Weighted cluster bounds for the extended Hubbard model on the dice lattice at n = 1

Spin-½ electrons move on an infinite two-dimensional lattice with sites A, B and C in each cell. Each cell's bonds, with the far end's cell offset in brackets, are A–B, B–A(1,0), C–A(1,0), B–A(0,1), C–A(0,1), C–A(1,1). Coordination numbers are 6 for A, and 3 for B and C.

  H = Σ_bonds [−t T_ij + V q_i q_j] + Σ_sites (U/2) q_i²,

with T_ij = Σ_σ (c†_iσ c_jσ + h.c.) and q_i = n_i − 1. Here t = 1, V = −0.5 and U = 8. There is n = 1 electron per site, and e is the ground-state energy per site. How well do clusters of 2 to 8 sites bound e from below?

Bounds are rounded outwards (lower ones down, upper ones up), and levels are rounded down unless marked “about”. Unless stated otherwise, gaps and percentages come from the printed numbers.

Single bonds. Sharing each site's terms equally among its bonds writes H as a sum of two-site operators h.
  6 per cell (1 = A, 2 = B): h = −T_12 − 0.5 q_1 q_2 + (2/3) q_1² + (4/3) q_2². Its covalent and even ionic singlets form [[0, −2], [−2, 2.5]]. With N = 0 to 4 electrons the lowest levels are 1.5, 1 − (1/3)√10 ≥ −0.0541, 1.25 − 0.25√89 ≥ −1.1085, 1 − (1/3)√10 ≥ −0.0541 and 1.5.
The minima add, so e ≥ 6 × (−1.1085)/3 = −2.2170.

Upper bounds come from trial states. Uncorrelated sites, filled at random so as to minimize just the on-site terms, have energy 0. A Hartree–Fock state (local spins up to 0.46, a net spin of 0.17 per site) gives e ≤ −0.4405. Separate strips holding 5/6 of the bonds, in matrix-product states of bond dimension 120, give e ≤ −0.4227. A gap is the distance from a lower bound to −0.4405, relative to the energy 0.4405 gained over the uncorrelated sites.

Anderson's clusters. Averaging a ground state over the lattice's symmetries keeps its energy and gives equivalent terms equal means. The equivalent sites are B ~ C. So if a cluster operator h has the same total coefficient, for each type of term, as one cell of H, then 3e = ⟨h⟩, which is at least the lowest level λ of h over all sectors of particle number and Sᶻ. Particle–hole symmetry makes a chemical potential unnecessary. A cluster's means refer to the lowest state of h, or to a mixture if there are several. The table gives the lower bound on e when each total is shared equally, and when the shares are optimized. Sites are named by position, so B10 is site B of cell (1,0).
row | sites | shape | bonds | largest sector | equal weights | optimized | gap | seconds
(a) | B00 C00 A01 | path | 2 | 9 | −1.4518 | −1.4518 | 230% | <0.1
(b) | A00 B00 A01 | path | 2 | 9 | −1.3515 | −1.3515 | 207% | <0.1
(c) | B00 C00 A01 A10 | 4-ring | 4 | 36 | −0.9878 | −0.9878 | 124% | <0.1
(d) | A00 B00 A01 A10 | star | 3 | 36 | −1.0105 | −1.0105 | 129% | <0.1
(e) | B00 C00 A01 B01 A10 | 4-ring, one dangling site | 5 | 100 | −0.9938 | −0.9010 | 105% | 0.1
(f) | A00 B00 C00 A01 A10 | 4-ring, one dangling site | 5 | 100 | −0.9412 | −0.8551 | 94% | 0.1
(g) | B00 C00 A01 B01 A10 A11 | two 4-rings | 7 | 400 | −0.8822 | −0.8059 | 83% | 0.3
(h) | A00 B00 C00 A01 A10 A11 | 4-ring, two dangling sites | 6 | 400 | −0.8751 | −0.8107 | 84% | 0.2
(i) | B00 C00 A01 B01 A10 B10 A11 | three 4-rings | 9 | 1225 | −0.8040 | −0.7439 | 69% | 0.7
(j) | A00 B00 C00 A01 B01 A10 A11 | two 4-rings, one dangling site | 8 | 1225 | −0.8519 | −0.7605 | 73% | 2
(k) | B00 C00 A01 B01 C01 A10 B10 A11 | three 4-rings, one dangling site | 10 | 4900 | −0.8009 | −0.7088 | 61% | 9
(l) | A00 B00 C00 A01 B01 A02 A10 A11 | two 4-rings, two dangling sites | 9 | 4900 | −0.8223 | −0.7373 | 67% | 8
With equal weights (e) and (l) each lose to some smaller cluster. Optimized, (i) with 7 sites beats every equal-weight row.

Number the sites as listed, from 1. Row (e) has bonds 13 15 23 25 34. Its optimized weights round to
  h = −2.98(T_13 + T_23)/2 − 2.47(T_15 + T_25)/2 − 0.55 T_34 + 3.38 q_3² + 0.62 q_5² + 8.07(q_1² + q_2²)/2 − 0.07 q_4² − 2.86(q_1 q_5 + q_2 q_5)/2 − 0.14 q_3 q_4.
With 0, 1, 2, … electrons the lowest levels are about 9.00, 3.73, −0.22, −1.85, −2.707, −2.703, −2.707, −1.85, −0.22, 3.73, 9.00. The proved minimum gives e ≥ −2.7068/3 ≥ −0.9023. A separate certificate, not shown, has less rounded coefficients, and its own minimum over all particle numbers gives −0.9010.

Row (f) has bonds 12 24 25 34 35. Its optimized weights round to
  h = −0.63 T_12 − 3.05(T_24 + T_25)/2 − 2.32(T_34 + T_35)/2 − 0.05 q_1² + 4.05(q_4² + q_5²)/2 + 6.85 q_2² + 1.15 q_3² + 1.9 q_1 q_2 + 0.7(q_2 q_4 + q_2 q_5)/2 − 5.6(q_3 q_4 + q_3 q_5)/2.
The levels are about 9.00, −0.96, −2.559, −2.37, −2.562, −2.565, −2.562, −2.37, −2.559, −0.96, 9.00. The proved minimum gives e ≥ −2.5653/3 = −0.8551.

Row (g) has bonds 13 15 23 25 26 34 46. Its optimized weights round to
  h = −1.57(T_13 + T_34)/2 − 0.89(T_15 + T_46)/2 − 1.77 T_23 − 1.77(T_25 + T_26)/2 + 3.02 q_3² + 0.98(q_5² + q_6²)/2 + 1.86(q_1² + q_4²)/2 + 6.14 q_2² − 1.62(q_1 q_3 + q_3 q_4)/2 − 1.41(q_1 q_5 + q_4 q_6)/2 − q_2 q_3 + 1.03(q_2 q_5 + q_2 q_6)/2.
The levels are about 9.00, 2.09, −0.58, −0.96, −1.55, −1.91, −2.418, −1.91, −1.55, −0.96, −0.58, 2.09, 9.00. The proved minimum gives e ≥ −2.4177/3 = −0.8059.

Row (i) has bonds 13 15 23 25 27 34 47 56 67. In its certificate, h is the sum over rows of the coefficient times the average of the operators.
operators | equal share | mean at equal shares (uncertified) | optimized coefficient, rounded
T_ij, total −6:
  T_13, T_15, T_34, T_47, T_56, T_67 | 2/3 | 0.78 | −2.51
  T_23, T_25, T_27 | 1/3 | 0.57 | −3.49
q_i² on B and C, total 8:
  q_1², q_4², q_6² | 3/4 | 0.13 | 1.39
  q_2² | 1/4 | 0.12 | 6.61
q_i q_j, total −3:
  q_1 q_3, q_1 q_5, q_3 q_4, q_4 q_7, q_5 q_6, q_6 q_7 | 2/3 | −0.05 | −3.6
  q_2 q_3, q_2 q_5, q_2 q_7 | 1/3 | −0.03 | 0.6
The terms that leave no choice add 4(q_3² + q_5² + q_7²)/3.
The levels are about 9.00, 1.24, −0.50, −0.74, −1.21, −1.49, −1.88, −2.232, −1.88, −1.49, −1.21, −0.74, −0.50, 1.24, 9.00. The proved minimum gives e ≥ −2.2317/3 = −0.7439. Equal weights let ⟨T_13⟩ exceed ⟨T_23⟩ by 0.21, and the optimum brings both to about 0.68.

Reweighting (i) gains 0.0601, or 17% of its gap at equal weights. By the unrounded bounds of separate runs, reweighting only T_ij gives 17% of that gain, only q_i q_j gives 9% and only q_i² gives under 1%. Reweighting all but T_ij gives 40%, all but q_i q_j gives 98% and all but q_i² gives 19%.

The gap 0.3034 of (i) splits among the terms of H by the difference of their uncertified means:
term | coefficient per site | mean in the bound | in the best trial state | part of the gap
T_ij | −2 | 0.6752 | 0.4139 | 0.523
q_i² on A | 4/3 | 0.1643 | 0.1345 | −0.040
q_i² on B and C | 8/3 | 0.1302 | 0.0699 | −0.161
q_i q_j | −1 | −0.0401 | −0.0214 | −0.019

Result: −0.7088 ≤ e ≤ −0.4405, a gap of 61%. The lower bound comes from row (k), by a separate certificate that is not shown.